The zero-point energy of springs on an infinite three-leg ladder

Each site has a position x and a momentum p = −i∂/∂x. H is the sum of h over all shifts of the site numbers by multiples of 3. Enclose the ground-state energy per cell, e₀, for
  (a) 2h = p₁² + p₂² + p₃² + 3x₁² + 4x₂² + 3x₃² + (x₁ − x₂)² + (x₁ − x₄)² + (x₂ − x₃)² + (x₂ − x₅)² + (x₃ − x₆)²
  (b) 2h = p₁² + p₂² + p₃² + x₁² + 2x₂² + x₃² + (x₁ − x₂)² + 2(x₁ − x₄)² + (x₂ − x₃)² + 2(x₂ − x₅)² + 2(x₃ − x₆)²

Bounds are rounded outwards (lower ones down, upper ones up), and the rounded matrix W has its diagonal lowered where the proof needs it. Percentages come from the rounded numbers as printed.

(a) The potential is xᵀKx/2, with K = {K₁₁ = 6, K₁₂ = −1, K₁₄ = −1, K₂₂ = 8, K₂₃ = −1, K₂₅ = −1, K₃₃ = 6, K₃₆ = −1}, symmetric and periodic, with traces taken per cell. Dropping the springs gives e₀ ≥ 1 + √3 ≥ 2.7320, and a product of Gaussians gives e₀ ≤ ½Σ√Kᵢᵢ = √2 + √6 ≤ 3.8638. The exact answer is ½ tr √K, so let W be a rounded, symmetric √K. With A = ∇ + Wx and R = K − W², 2H = A†·A + ΣWᵢᵢ + xᵀRx. If R is diagonally dominant then R ⪰ 0, and ½ tr W is a lower bound. The energy of the state exp(−xᵀWx/2) exceeds that by ¼ tr(RW⁻¹), which is at most (tr R)/(4w) if W ⪰ w > 0.

Take W = {W₁₁ = 2.3, W₁₂ = −0.2, W₁₄ = −0.2, W₂₂ = 2.6, W₂₃ = −0.2, W₂₅ = −0.2, W₃₃ = 2.3, W₃₆ = −0.2}.
Then R = {R₁₁ = 0.59, R₁₂ = −0.02, R₁₃ = −0.04, R₁₄ = −0.08, R₁₅ = −0.08, R₁₇ = −0.04, R₂₂ = 1.08, R₂₃ = −0.02, R₂₄ = −0.08, R₂₅ = 0.04, R₂₆ = −0.08, R₂₈ = −0.04, R₃₃ = 0.59, R₃₅ = −0.08, R₃₆ = −0.08, R₃₉ = −0.04}, whose diagonal dominates by 0.13, 0.56, 0.13. So e₀ ≥ 3.6. Gershgorin's discs give w = 1.7, and e₀ ≤ 3.6 + 2.26/(4·1.7) = 1337/340 ≤ 3.9324, which does not improve on the earlier upper bound.

Take W = {W₁₁ = 2.34, W₁₂ = −0.2, W₁₄ = −0.2, W₁₅ = −0.02, W₂₂ = 2.74, W₂₃ = −0.2, W₂₄ = −0.02, W₂₅ = −0.18, W₂₆ = −0.02, W₃₃ = 2.34, W₃₅ = −0.02, W₃₆ = −0.2}.
Then R = {R₁₁ = 0.4036, R₁₂ = 0.0008, R₁₃ = −0.0408, R₁₄ = −0.072, R₁₅ = 0.0256, R₁₆ = −0.008, R₁₇ = −0.0404, R₁₈ = −0.0076, R₁₉ = −0.0004, R₂₂ = 0.346, R₂₃ = 0.0008, R₂₄ = 0.0256, R₂₅ = −0.0296, R₂₆ = 0.0256, R₂₇ = −0.0076, R₂₈ = −0.0332, R₂₉ = −0.0076, R₃₃ = 0.4036, R₃₄ = −0.008, R₃₅ = 0.0256, R₃₆ = −0.072, R₃₇ = −0.0004, R₃₈ = −0.0076, R₃₉ = −0.0404}, whose diagonal dominates by 0.054, 0.086, 0.054. So e₀ ≥ 3.71. Gershgorin's discs give w = 1.7, and e₀ ≤ 3.71 + 1.1532/(4·1.7) ≤ 3.8796, which does not improve on the earlier upper bound.

Hence 3.71 ≤ e₀ ≤ 3.8638, a gap of 14% of the upper bound on what the springs add (3.8638 − 2.732 = 1.1318). Numerically (uncertified) e₀ ≈ 3.8255, so the lower bound has 75% of the slack.

(b) Now K = {K₁₁ = 6, K₁₂ = −1, K₁₄ = −2, K₂₂ = 8, K₂₃ = −1, K₂₅ = −2, K₃₃ = 6, K₃₆ = −2}. Without springs, e₀ ≥ 1 + √2/2 ≥ 1.7071, and a product of Gaussians gives e₀ ≤ ½Σ√Kᵢᵢ = √2 + √6 ≤ 3.8638.

Take W = {W₁₁ = 2, W₁₂ = −0.2, W₁₄ = −0.4, W₂₂ = 2.5, W₂₃ = −0.2, W₂₅ = −0.4, W₃₃ = 2, W₃₆ = −0.4}.
Then R = {R₁₁ = 1.64, R₁₂ = −0.1, R₁₃ = −0.04, R₁₄ = −0.4, R₁₅ = −0.16, R₁₇ = −0.16, R₂₂ = 1.35, R₂₃ = −0.1, R₂₄ = −0.16, R₂₆ = −0.16, R₂₈ = −0.16, R₃₃ = 1.64, R₃₅ = −0.16, R₃₆ = −0.4, R₃₉ = −0.16}, whose diagonal dominates by 0.06, 0.19, 0.06. So e₀ ≥ 3.25. Gershgorin's discs give w = 1, and e₀ ≤ 3.25 + 4.63/(4·1) = 4.4075, which does not improve on the earlier upper bound.

Take W = {W₁₁ = 2.2, W₁₂ = −0.2, W₁₃ = −0.02, W₁₄ = −0.44, W₁₅ = −0.04, W₁₇ = −0.04, W₂₂ = 2.62, W₂₃ = −0.2, W₂₄ = −0.04, W₂₅ = −0.38, W₂₆ = −0.04, W₂₈ = −0.02, W₃₃ = 2.2, W₃₅ = −0.04, W₃₆ = −0.44, W₃₉ = −0.04}.
Then R = {R₁₁ = 0.726, R₁₂ = −0.1056, R₁₃ = 0.0448, R₁₄ = −0.1152, R₁₅ = 0.0256, R₁₆ = −0.0336, R₁₇ = −0.0192, R₁₈ = −0.0448, R₁₉ = −0.0032, R₁,₁₀ = −0.0352, R₁,₁₁ = −0.0024, R₁,₁₃ = −0.0016, R₂₂ = 0.7596, R₂₃ = −0.1056, R₂₄ = 0.0256, R₂₅ = −0.056, R₂₆ = 0.0256, R₂₇ = −0.0448, R₂₈ = −0.0428, R₂₉ = −0.0448, R₂,₁₀ = −0.0024, R₂,₁₁ = −0.0152, R₂,₁₂ = −0.0024, R₂,₁₄ = −0.0004, R₃₃ = 0.726, R₃₄ = −0.0336, R₃₅ = 0.0256, R₃₆ = −0.1152, R₃₇ = −0.0032, R₃₈ = −0.0448, R₃₉ = −0.0192, R₃,₁₁ = −0.0024, R₃,₁₂ = −0.0352, R₃,₁₅ = −0.0016}, whose diagonal dominates by 0.014, 0.0284, 0.014. So e₀ ≥ 3.51. Gershgorin's discs give w = 0.94, and e₀ ≤ 3.51 + 2.2116/(4·0.94) ≤ 4.0982, which does not improve on the earlier upper bound.

Hence 3.51 ≤ e₀ ≤ 3.8638, a gap of 16% of the upper bound on what the springs add (3.8638 − 1.7071 = 2.1567). Numerically e₀ ≈ 3.7418, so the lower bound has 66% of the slack.